The best order of 7 unequal inverse-square repellers in a linear harmonic trap

7 classical particles move on the x axis: 3 of kind A (charge q = 1, trap energy 0.5x² − 0.1x), 1 of kind B (charge q = 4, trap energy 2x² + 0.4x) and 3 of kind C (charge q = 4, trap energy 2x²). A pair at distance r adds qq′/r². Find the order in the ground state, and enclose its energy E₀.

Bounds, including the cost of other orders, are rounded outwards (lower ones down, upper ones up), and the closest rival's energy down and its slack up. Percentages come from the printed bounds.

In a fixed order each pair energy is convex in x′ − x, so it lies above its tangent at trial positions, a constant force 2qq′/r³. The particles then decouple. With G the net force on one from the others and the linear term, minimizing kx²/2 − Gx, where k = q, gives E ≥ E_trial − Σ (kx − G)²/(2k) for that whole order. Take ABCCCAA at −3.69, −2.34, −0.89, 0.48, 1.89, 3.06, 3.97. For each later particle, a row gives the distance, the pair energy and the force on that particle.
A₁ | 1.35, 2.1948, 3.252 | 2.8, 0.5102, 0.364 | 4.17, 0.23, 0.11 | 5.58, 0.1285, 0.046 | 6.75, 0.0219, 0.007 | 7.66, 0.017, 0.004
B₂ | 1.45, 7.61, 10.497 | 2.82, 2.012, 1.427 | 4.23, 0.8942, 0.423 | 5.4, 0.1372, 0.051 | 6.31, 0.1005, 0.032
C₃ | 1.37, 8.5247, 12.445 | 2.78, 2.0703, 1.489 | 3.95, 0.2564, 0.13 | 4.86, 0.1694, 0.07
C₄ | 1.41, 8.0479, 11.415 | 2.58, 0.6009, 0.466 | 3.49, 0.3284, 0.188
C₅ | 1.17, 2.9221, 4.995 | 2.08, 0.9246, 0.889
A₆ | 0.91, 1.2076, 2.654
particle | G | kx | slack
A₁ | −3.683 | −3.69 | 2.5×10⁻⁵
B₂ | −9.578 | −9.36 | 0.0059
C₃ | −3.273 | −3.56 | 0.010
C₄ | 1.913 | 1.92 | 6.1×10⁻⁶
C₅ | 7.489 | 7.56 | 0.00063
A₆ | 3.095 | 3.06 | 0.00061
A₇ | 3.937 | 3.97 | 0.00054
The rows' pair energies sum to 3.1024 + 10.7539 + 11.0208 + 8.9772 + 3.8467 + 1.2076, and the trap adds 38.2407. The minimum for ABCCCAA is therefore in [77.131, 77.150].

trial for ABCCCAA | lower | upper | gap/E₀
equal spacing 1.3 from −3.5, matched to the equilibrium | 66 | 79 | 17%
equilibrium rounded to 0.1 | 75.7 | 77.3 | 2.1%
equilibrium rounded to 0.01 | 77.131 | 77.150 | 0.025%
equilibrium rounded to 0.001 | 77.14750 | 77.14800 | 0.00065%

The closest rival, ACBCCAA, taken at −3.68, −2.33, −0.89, 0.48, 1.89, 3.06, 3.96, has the unbalanced forces −0.008, −0.096, 0.111, 0.007, −0.08, −0.055, 0.082, so it can't go below its energy less its slack, 77.728 − 0.009 = 77.719. Certifying all 140 orders at their equilibria, in interval arithmetic, took 0.1 s. The table has the lowest 14 and the highest two.
rank | order | spacings | E, at least
1 | ABCCCAA | 1.35, 1.46, 1.37, 1.41, 1.17, 0.91 | 77.14797
2 | ACBCCAA | 1.35, 1.44, 1.37, 1.41, 1.17, 0.91 | 77.728
3 | AABCCCA | 0.89, 1.15, 1.41, 1.37, 1.45, 1.37 | 77.986
4 | BCCCAAA | 1.53, 1.38, 1.37, 1.06, 0.76, 0.87 | 78.18
5 | ACCBCAA | 1.35, 1.45, 1.36, 1.41, 1.17, 0.91 | 78.27
6 | AACBCCA | 0.89, 1.15, 1.40, 1.37, 1.45, 1.37 | 78.54
7 | ABCCACA | 1.35, 1.45, 1.35, 0.98, 1.01, 1.36 | 78.75
8 | CBCCAAA | 1.51, 1.38, 1.38, 1.06, 0.76, 0.87 | 78.79
9 | ACCCBAA | 1.35, 1.45, 1.36, 1.40, 1.17, 0.91 | 78.83
10 | BACCCAA | 1.07, 1.01, 1.35, 1.40, 1.17, 0.91 | 78.90
11 | ABACCCA | 1.33, 1.02, 0.98, 1.35, 1.45, 1.37 | 79.02
12 | AACCBCA | 0.89, 1.15, 1.40, 1.36, 1.46, 1.38 | 79.09
13 | BCCACAA | 1.52, 1.36, 0.96, 0.98, 1.15, 0.90 | 79.20
14 | ACBCACA | 1.35, 1.44, 1.36, 0.98, 1.01, 1.36 | 79.33
139 | CCAAABC | 1.47, 0.90, 0.58, 0.58, 0.89, 1.47 | 88.30
140 | CCAAACB | 1.47, 0.90, 0.58, 0.58, 0.89, 1.45 | 88.89
The first equilibrium's energy is at most 77.14798. So 77.14797 ≤ E₀ ≤ 77.14798, and the ground state is ABCCCAA. Any other order costs at least 0.58 more, about 0.75% of E₀.